Adsorbed layer on the checkerboard lattice, with V₁, V₂ and W

The infinite checkerboard lattice consists of the integer points (x, y) with x + y odd, with metric R² = x² + y². Only symmetries that also keep the grid of points with x and y both even count. Each site has an occupation n = 0 or 1, and H = Σ V nᵢnⱼ + Σ W nᵢnⱼnₖ, counting each pair once, with couplings labelled by symmetry class. The particles model adatoms on the bridge sites of an fcc(100) face, ignoring any lower symmetry of the substrate. W acts on every image of the right triangle (1,0), (0,1), (2,1) (2 per site).

class | R² | example | pairs per site
1 | 2 | (1,0) to (0,1) | 2
2 | 4 | (−1,0) to (1,0) | 1

Bound the least energy per site E₀ at each coverage θ from 0 to 1, for (V₁, V₂, W) = (6, 1, −1), (3, 3, −1), (8, 5, 4), (12, 13, 2), (20, −11, 6), (4, −1, −1) and (−8, 9, 2).

With spatial averages θ = ⟨n⟩, P = ⟨nᵢnⱼ⟩ and T = ⟨nᵢnⱼnₖ⟩, the energy per site is E = 2V₁P₁ + V₂P₂ + 2WT. An inequality that holds in every state of a small cluster can be averaged over all the cluster's symmetry images. That makes it a linear constraint on these moments in any configuration, periodic or not. Below, a, b, c, … are the values on a cluster's sites, in order, and brackets give the classes of their pairs. Coexisting domains of two structures attain the chord between their points (θ, E). Kanamori's method proves a chord to be E₀ by writing E minus the chord as a sum of nonnegative terms.

For (6, 1, −1), E = 12P₁ + P₂ − 2T. A search of periodic cells suggests these structures, with moments (θ, P₁, P₂, T):
I: the empty lattice; (0, 0, 0, 0); E = 0
II: particles only at (1,0), with periods (2,2), (2,−2) (4-site √2×√2 cell); (1/4, 0, 0, 0); E = 0
III: particles only where x ≡ 1 mod 2 (2-site cell); (1/2, 0, 1/2, 0); E = 1/2
IV: vacancies only where y ≡ 1 mod 4 (4-site cell); (3/4, 1/2, 1/2, 1/2); E = 11/2
V: the full lattice; (1, 1, 1, 1); E = 11

On the right triangle a (1,0), b (0,1), c (2,1) [ab, ac in class 1; abc in T], ⟨ab(1−c) + ac(1−b)⟩ = 2P₁ − 2T, so L₁ = P₁ − T ≥ 0.
Chord I–II is exact, as E = 2L₁ + 10P₁ + P₂ ≥ 0.
On the square a (0,−1), b (−1,0), c (1,0), d (0,1) [ab, ac, bd, cd in class 1; ad, bc in 2], the integer N = a+b+c+d has ⟨N⟩ = 4θ and ⟨N²⟩ = 4θ + 8P₁ + 4P₂, so (N−1)(N−2) ≥ 0 gives L₂ = 1 − 4θ + 4P₁ + 2P₂ ≥ 0.
Chord II–III is exact, as E − (2θ − 1/2) = 2L₁ + (1/2)L₂ + 8P₁ ≥ 0.
On (1,0), (0,1) [in class 1], L₃ = ⟨(1−a)(1−b)⟩ = 1 − 2θ + P₁ ≥ 0.
On the sites of L₂, N = a+b+c+d has ⟨N⟩ = 4θ and ⟨N²⟩ = 4θ + 8P₁ + 4P₂, so (N−2)(N−3) ≥ 0 gives L₄ = 3 − 8θ + 4P₁ + 2P₂ ≥ 0.
Chord III–IV is exact, as E − (20θ − 19/2) = 2L₁ + 8L₃ + (1/2)L₄ ≥ 0.
On (−1,0), (1,0) [in class 2], L₅ = ⟨(1−a)(1−b)⟩ = 1 − 2θ + P₂ ≥ 0.
Chord IV–V is exact, as E − (22θ − 11) = 2L₁ + 10L₃ + L₅ ≥ 0.

So at chemical potential μ the ground state has θ = 1/4 for 0 < μ < 2, θ = 1/2 for 2 < μ < 20 and θ = 3/4 for 20 < μ < 22. A linear program at fixed θ also bounds E₀, starting from the range that the one-site moment leaves each term alone (Fréchet's inequalities). The table gives its bound at the θ of II, III and IV as larger clusters are admitted, and the worst gap there, relative to the 5/2 by which III beats a random arrangement with the same θ, which has E = 3.

θ | 1/4 | 1/2 | 3/4 | gap
each term alone (Fréchet) | −1/2 | −1 | 5 | 60%
plus L on ≤ 3 sites | 0 | 0 | 11/2 | 20%
plus L on ≤ 4 sites | 0 | 1/2 | 11/2 | 0

For (3, 3, −1), E = 6P₁ + 3P₂ − 2T. The candidates are:
I: θ = 0, E = 0
II: θ = 1/4, E = 0
VI: particles only at (1,0), (0,1), (2,1), (1,2), with periods (4,0), (0,4) (8-site 2×2 cell); (1/2, 1/4, 0, 1/4); E = 1
IV: θ = 3/4, E = 7/2
V: θ = 1, E = 7

Chord I–II is exact, as E = 2L₁ + 4P₁ + 3P₂ ≥ 0.
Chord II–VI is exact, as E − (4θ − 1) = 2L₁ + L₂ + P₂ ≥ 0.
Chord VI–IV is exact, as E − (10θ − 4) = 2L₁ + L₄ + L₅ ≥ 0.
Chord IV–V is exact, as E − (14θ − 7) = 2L₁ + 4L₃ + 3L₅ ≥ 0.
So θ = 1/4 for 0 < μ < 4, θ = 1/2 for 4 < μ < 10 and θ = 3/4 for 10 < μ < 14. At θ = 1/2 the linear program's bound, with Fréchet's inequalities always kept, drops from 1 to 1/2 without L₁. No other single L matters there.

For (8, 5, 4), E = 16P₁ + 5P₂ + 8T. The candidates are:
I: θ = 0, E = 0
II: θ = 1/4, E = 0
III: θ = 1/2, E = 5/2
VII: vacancies only at (1,0), with periods (2,2), (2,−2) (4-site √2×√2 cell); (3/4, 1/2, 1/2, 1/4); E = 25/2
V: θ = 1, E = 29

Chord I–II is exact, as E = 16P₁ + 5P₂ + 8T ≥ 0.
Chord II–III is exact, as E − (10θ − 5/2) = (5/2)L₂ + 6P₁ + 8T ≥ 0.
On the square a (1,0), b (0,1), c (2,1), d (1,2), add these lines, whose means follow the arrows:
  −(a + b + c + d) → −4θ
  abc + abd + acd + bcd → 4T
Over 2⁴ states the least sum is −2, so L₆ = 1 − 2θ + 2T ≥ 0.
Chord III–VII is exact, as E − (40θ − 35/2) = 6L₃ + (5/2)L₄ + 4L₆ ≥ 0.
On the sites of L₁, L₇ = ⟨a(1−b)(1−c)⟩ = θ − 2P₁ + T ≥ 0.
Chord VII–V is exact, as E − (66θ − 37) = 32L₃ + 5L₅ + 8L₇ ≥ 0.
So θ = 1/4 for 0 < μ < 10, θ = 1/2 for 10 < μ < 40 and θ = 3/4 for 40 < μ < 66.

For (12, 13, 2), E = 24P₁ + 13P₂ + 4T. The candidates are:
I: θ = 0, E = 0
II: θ = 1/4, E = 0
VIII: particles only where x + y ≡ 1 mod 4 (4-site √2×√2 cell); (1/2, 1/4, 0, 0); E = 6
VII: θ = 3/4, E = 39/2
V: θ = 1, E = 41

Chord I–II is exact, as E = 24P₁ + 13P₂ + 4T ≥ 0.
Chord II–VIII is exact, as E − (24θ − 6) = 6L₂ + P₂ + 4T ≥ 0.
Chord VIII–VII is exact, as E − (54θ − 21) = (13/2)L₄ + (3/2)L₆ + L₇ ≥ 0.
Chord VII–V is exact, as E − (86θ − 45) = 32L₃ + 13L₅ + 4L₇ ≥ 0.
So θ = 1/4 for 0 < μ < 24, θ = 1/2 for 24 < μ < 54 and θ = 3/4 for 54 < μ < 86.

For (20, −11, 6), E = 40P₁ − 11P₂ + 12T. The candidates are:
I: θ = 0, E = 0
III: θ = 1/2, E = −11/2
IX: vacancies only where y ≡ 0 mod 4 (4-site cell); (3/4, 1/2, 3/4, 1/4); E = 59/4
V: θ = 1, E = 41

On the sites of L₅, L₈ = ⟨b(1−a)⟩ = θ − P₂ ≥ 0.
Chord I–III is exact, as E + 11θ = 11L₈ + 40P₁ + 12T ≥ 0.
Chord III–IX is exact, as E − (81θ − 46) = 40L₃ + 6L₆ + 11L₈ ≥ 0.
Chord IX–V is exact, as E − (105θ − 64) = 64L₃ + 12L₇ + 11L₈ ≥ 0.
So θ = 1/2 for −11 < μ < 81 and θ = 3/4 for 81 < μ < 105.

For (4, −1, −1), E = 8P₁ − P₂ − 2T. The candidates are:
I: θ = 0, E = 0
III: θ = 1/2, E = −1/2
V: θ = 1, E = 5

Chord I–III is exact, as E + θ = 2L₁ + L₈ + 6P₁ ≥ 0.
Chord III–V is exact, as E − (11θ − 6) = 2L₁ + 6L₃ + L₈ ≥ 0.
So θ = 1/2 for −1 < μ < 11. At θ = 1/2 the linear program's bound drops from −1/2 to −3/2 without L₁. No other single L matters there.

For (−8, 9, 2), E = −16P₁ + 9P₂ + 4T. The candidates are:
I: θ = 0, E = 0
VIII: θ = 1/2, E = −4
V: θ = 1, E = −3

On (−1,0), (1,0), (0,1) [ac, bc in 1; ab in 2], (a+b−c)(a+b−c−1) ≥ 0 gives L₉ = θ − 2P₁ + P₂ ≥ 0.
Chord I–VIII is exact, as E + 8θ = 4L₇ + 4L₉ + 5P₂ ≥ 0.
Chord VIII–V is exact, as E − (2θ − 5) = 5L₅ + 4L₇ + 4L₉ ≥ 0.
So θ = 1/2 for −8 < μ < 2. At θ = 1/2 the linear program's bound drops from −4 to −6 without L₉. No other single L matters there.

The searches whose results were kept took 0.4 s.